Hydrogen at the focus of a hard half spheroid

Let r₁ and r₂ be the distances from z = −3 and z = 3 on the axis. An electron is kept to r₁ + r₂ < 18 and z > 0, with ψ = 0 on the boundary and H = −½∇² − 1/r₂, in atomic units. Enclose E, the lowest level with L_z = 2, in the 3D continuum.

Bounds are rounded outwards (lower ones down, upper ones up), as are the least and greatest ratios before they are added. Gaps come from the printed numbers.

Removing the wall gives E ≥ −1/18. The ball of radius 3 about the nucleus fits inside, so a local-energy bound in it gives E ≤ 1.293. The ball of radius 9 contains the cavity, so a local-energy bound in it gives E ≥ 0.01400.

With ξ, η = (r₁ ± r₂)/6 and ψ = (x + iy)² f(ξ)g(η), 2r₁r₂(H − ε)ψ/ψ = α(ξ) + β(η), where
  αf = (1 − ξ²)f″ − 6ξf′ − (18εξ² + 6ξ)f,
  βg = (η² − 1)g″ + 6ηg′ + (18εη² − 6η)g.
For positive f and g that vanish at the wall, min α + min β ≥ 0 proves E ≥ ε, and max α + max β ≤ 0 proves E ≤ ε, since (H − ε)ψ/ψ then has one sign (Barta). Put ξ = 1 + 2t in f and η = 1 − t in g, with derivatives in t from now on. When a quotient's numerator and denominator are expanded in t^j(1 − t)^(n − j), it is a weighted mean of the ratios of their coefficients.

At ε = 0.08:
  αf = −(t + t²)f″ − (3 + 6t)f′ − (7.44 + 17.76t + 5.76t²)f, and a finite α needs f″(1) = −(9/2)f′(1),
  f = (1 − t)(17 − 14t − 3t² + 5t³ − t⁴) = 17 − 31t + 11t² + 8t³ − 6t⁴ + t⁵,
  α = (−33.48 − 6.76t + 90.04t² − 34.28t³ − 14.08t⁴ − 11.04t⁵ + 5.76t⁶)/(17 − 14t − 3t² + 5t³ − t⁴),
  with ratios −33.48/17 ≈ −1.969, −207.64/88 ≈ −2.360, −445.96/182 ≈ −2.450, −411.32/193 ≈ −2.131, −146.48/111 ≈ −1.320, −16.56/33 ≈ −0.502, −3.84/4 ≈ −0.960.
  βg = −(2t − t²)g″ − (6 − 6t)g′ − (4.56 − 3.12t − 1.44t²)g, and a finite β needs g″(1) = 0,
  g = (1 − t)(5 − 2t + t²) = 5 − 7t + 3t² − t³,
  β = (19.2 − 23.28t + 20.4t² + 0.24t³ + 1.44t⁴)/(5 − 2t + t²),
  with ratios 19.2/5 ≈ 3.840, 53.52/18 ≈ 2.973, 65.76/25 ≈ 2.630, 48/16 ≈ 3.000, 18/4 ≈ 4.500.
Since −2.46 + 2.63 > 0, E ≥ 0.08.

At ε = 0.12:
  αf = −(t + t²)f″ − (3 + 6t)f′ − (8.16 + 20.64t + 8.64t²)f,
  f = (1 − t)(13 − t − 19t² + 14t³ − 3t⁴) = 13 − 14t − 18t² + 33t³ − 17t⁴ + 3t⁵,
  α = (−64.08 + 9.84t + 90.36t² − 70.44t³ + 49.68t⁴ − 59.04t⁵ + 25.92t⁶)/(13 − t − 19t² + 14t³ − 3t⁴),
  with ratios −64.08/13 ≈ −4.929, −374.64/77 ≈ −4.865, −821.64/171 ≈ −4.805, −892.2/188 ≈ −4.746, −482.28/110 ≈ −4.384, −144.84/33 ≈ −4.389, −17.76/4 ≈ −4.440.
  βg = −(2t − t²)g″ − (6 − 6t)g′ − (3.84 − 1.68t − 2.16t²)g,
  g = (1 − t)(3 + t − 2t² + t³) = 3 − 2t − 3t² + 3t³ − t⁴,
  β = (0.48 + 49.2t − 68.16t² + 30.96t³ − 2.64t⁴ + 2.16t⁵)/(3 + t − 2t² + t³),
  with ratios 0.48/3 ≈ 0.160, 51.6/16 ≈ 3.225, 133.44/32 ≈ 4.170, 126.48/31 ≈ 4.080, 54/15 ≈ 3.600, 12/3 ≈ 4.000.
Since −4.38 + 4.17 < 0, E ≤ 0.12.

Polynomials fitted to flatten α and β do better, and are checked exactly. Numerical solutions guide the fits and each ε. The ranges are taken at ε ≈ E, and gaps are relative to the rise 0.155 above the free level. Degrees 2 and 3 gave no enclosure.
degree | range of α | range of β | lower | upper | relative gap | seconds
4 | 1.2 | 0.42 | 0.087 | 0.117 | 0.19 | 0.1
6 | 0.0047 | 0.027 | 0.09913 | 0.09967 | 0.0035 | 0.1
8 | 5.2e-4 | 0.0015 | 0.099374 | 0.099408 | 2.2e-4 | 0.2
11 | 3.8e-6 | 1.5e-5 | 0.09939078 | 0.09939110 | 2.1e-6 | 0.2
15 | 5.6e-9 | 2.8e-8 | 0.09939093775 | 0.09939093831 | 3.6e-9 | 0.3
α and β approach the separation constants −3.285 and 3.285 (uncertified).

Scaling the wall and both foci together:
focus's z | lower | upper
2.1 | 0.347172 | 0.347173
2.7 | 0.152168 | 0.152169
3 | 0.099390 | 0.099391
4.2 | 0.000302 | 0.000303